Stretching zero-point energy of (fluoromethyl)amine

Consider the 6 bonds of (fluoromethyl)amine (SMILES NCF), with the dihedral F–C–N–(lone pair) near 180°, leaving out all other motion: 1 is C–F (1.403 Å, a = 2.1 Å⁻¹); 2 is C–N (1.411 Å, a = 1.94 Å⁻¹); 3 and 4 are C–H (1.103 Å, a = 1.95 Å⁻¹); 5 and 6 are N–H (1.019 Å, a = 2.15 Å⁻¹). With Δrᵢ a bond's extension and aᵢ its Morse parameter, let xᵢ = aᵢΔrᵢ ∈ ℝ, pᵢ = −i∂/∂xᵢ and yᵢ = 1 − exp(−xᵢ). Wilson's kinetic matrix and B3LYP/def2-SVP force constants, rounded and without couplings under 0.4%, give symmetric matrices g and f. In cm⁻¹, H = p·gp + y·fy, with

p·gp = 10.1p₁² + 9.82p₂² + 68.9(p₃² + p₄²) + 82.9(p₅² + p₆²) − 4.7p₁p₂ − 3.3(p₁p₃ + p₁p₄) − 3.6(p₂p₃ + p₂p₄ + p₃p₄) − 3.8(p₂p₅ + p₂p₆) − 3.5p₅p₆,
y·fy = 27600y₁² + 41600y₂² + 34600(y₃² + y₄²) + 38500(y₅² + y₆²) + 9500y₁y₂ + 2800(y₁y₃ + y₁y₄) + 2000(y₂y₃ + y₂y₄) + 610(y₂y₅ + y₂y₆) + 550y₃y₄.

Bound its lowest eigenvalue E. All claims are about this model, not about experiment.

Bounds, including any figure marked "at least", are rounded outwards (lower ones down, upper ones up); within lower bounds, ε and d·η/2 are rounded up, and the bonds' energies down. The percentages below come from the printed numbers.

Uncoupled, each bond would be a Morse oscillator with energy √(gᵢᵢfᵢᵢ) − gᵢᵢ/4, in all 525.452 + 636.694 + 2·1526.776 + 2·1765.794 = 7747.286. Since |2gᵢⱼpᵢpⱼ| ≤ ε(gᵢᵢpᵢ² + gⱼⱼpⱼ²) for ε = |gᵢⱼ|/√(gᵢᵢgⱼⱼ), and likewise for f, paying for the cross terms leaves the shares (0.638, 0.49, 0.84, 0.84, 0.911, 0.911) of the gᵢᵢ and (0.767, 0.789, 0.919, 0.919, 0.992, 0.992) of the fᵢᵢ. So E ≥ 367.72 + 396.2 + 2·1342.1 + 2·1679.45 = 6807.02, and with one quantum in bond 1 the next level is at least 7532.81.

Completing a square with any vector field F(x) gives p·gp ≥ div F − F·g⁻¹F. Take F = N(y − η) for a matrix N with diagonal d, so that div F = Σdᵢ(1 − yᵢ), and put η = f⁻¹d/2. What remains is a quadratic form, and

E ≥ tr N − d·η/2 whenever f − Nᵀg⁻¹N ⪰ 0.

For N = diag(452.3, 480.4, 1475.5, 1475.5, 1724.2, 1724.2) that matrix has the pivots 5840, 15900, 2280, 1600, 1690, 3.40, and E ≥ 7332.1 − 71.44. The choice N = √(gf) makes the matrix vanish. Its trace is half the sum of the harmonic frequencies 1012.0, 1261.1, 3053.6, 3115.6, 3536.0, 3610.6, which before their rounding is at least 7794.41. It has d = (512.78, 624.47, 1542.52, 1542.52, 1786.07, 1786.07) and η = (0.00615, 0.00542, 0.0217, 0.0217, 0.0232, 0.0232), whose unrounded values give d·η/2 ≤ 78.12.

From above, take the product of exp(−bᵢ(1 − mᵢ)xᵢ + bᵢyᵢ), with b = (52.27, 65.09, 22.41, 22.41, 21.55, 21.55) and means ⟨y⟩ = m = (0.0064, 0.00557, 0.0217, 0.0217, 0.0232, 0.0232). Its energy is 3835.68 (kinetic) + 3835.65 (variances) + 78.47 (m·fm). Ritz's method multiplies it by polynomials in y. Each distance below is to the best opposite bound, 7716.29 or 7716.43, relative to the anharmonic correction 78.12.

method | bound | distance | time
N diagonal | ≥ 7260.66 | 583% | 20 ms
N on bonds that meet (24 entries) | ≥ 7715.3 | 1.4% | 30 ms
N full (36 entries) | ≥ 7716.29 | 0.18% | 20 ms
degree 0 (1 function) | ≤ 7749.8 | 43% | 30 ms
degree 2 (28 functions) | ≤ 7717.6 | 1.7% | 30 ms
degree 4 (210 functions) | ≤ 7716.48 | 0.24% | 60 ms
degree 6 (924 functions) | ≤ 7716.44 | 0.19% | 90 ms
degree 8 (3003 functions) | ≤ 7716.43 | 0.18% | 200 ms

Temple's inequality cannot start, since 7532.81 is 184 below the trial energy. So 7716.29 ≤ E ≤ 7716.43 for (fluoromethyl)amine, and the uncoupled value is too high by at least 30.

Forcing some entries of N to zero, and maximizing its trace again, shows what the 5 kinds of pair with the largest |NᵢⱼNⱼᵢ| are worth; the loss is the fall in the lower bound. Couplings are relative to the geometric mean of the diagonal, and the correlation of the y's is the Ritz state's.

pairs | bonds | in g | in f | correlation | loss
(1,2) | C–F, C–N | −0.236 | 0.140 | −0.188 | 62
(2,5) (2,6) | C–N, N–H | −0.067 | 0.008 | −0.033 | 75
(1,3) (1,4) | C–F, C–H | −0.063 | 0.045 | −0.046 | 23
(5,6) | N–H, N–H | −0.021 | 0 | −0.011 | 37
(3,4) | C–H, C–H | −0.026 | 0.008 | −0.016 | 29

For other masses, recalculate the full N, and the Ritz value at degree 8 with b and m adapted to the new g. A deuteron on bond 3 makes g₃₃ = 37.12 and 7310.95 ≤ E ≤ 7311.09. A deuteron on bond 5 makes g₅₅ = 44.27 and 7243.96 ≤ E ≤ 7244.10. In this model deuterium therefore prefers bond 5 (N–H), by at least 66 cm⁻¹.

Gaps and ratios use the printed bounds unless stated. Intermediate decimals and uncertified values are each rounded from full precision. The final lower bound is that of the full N, kept to eight decimals.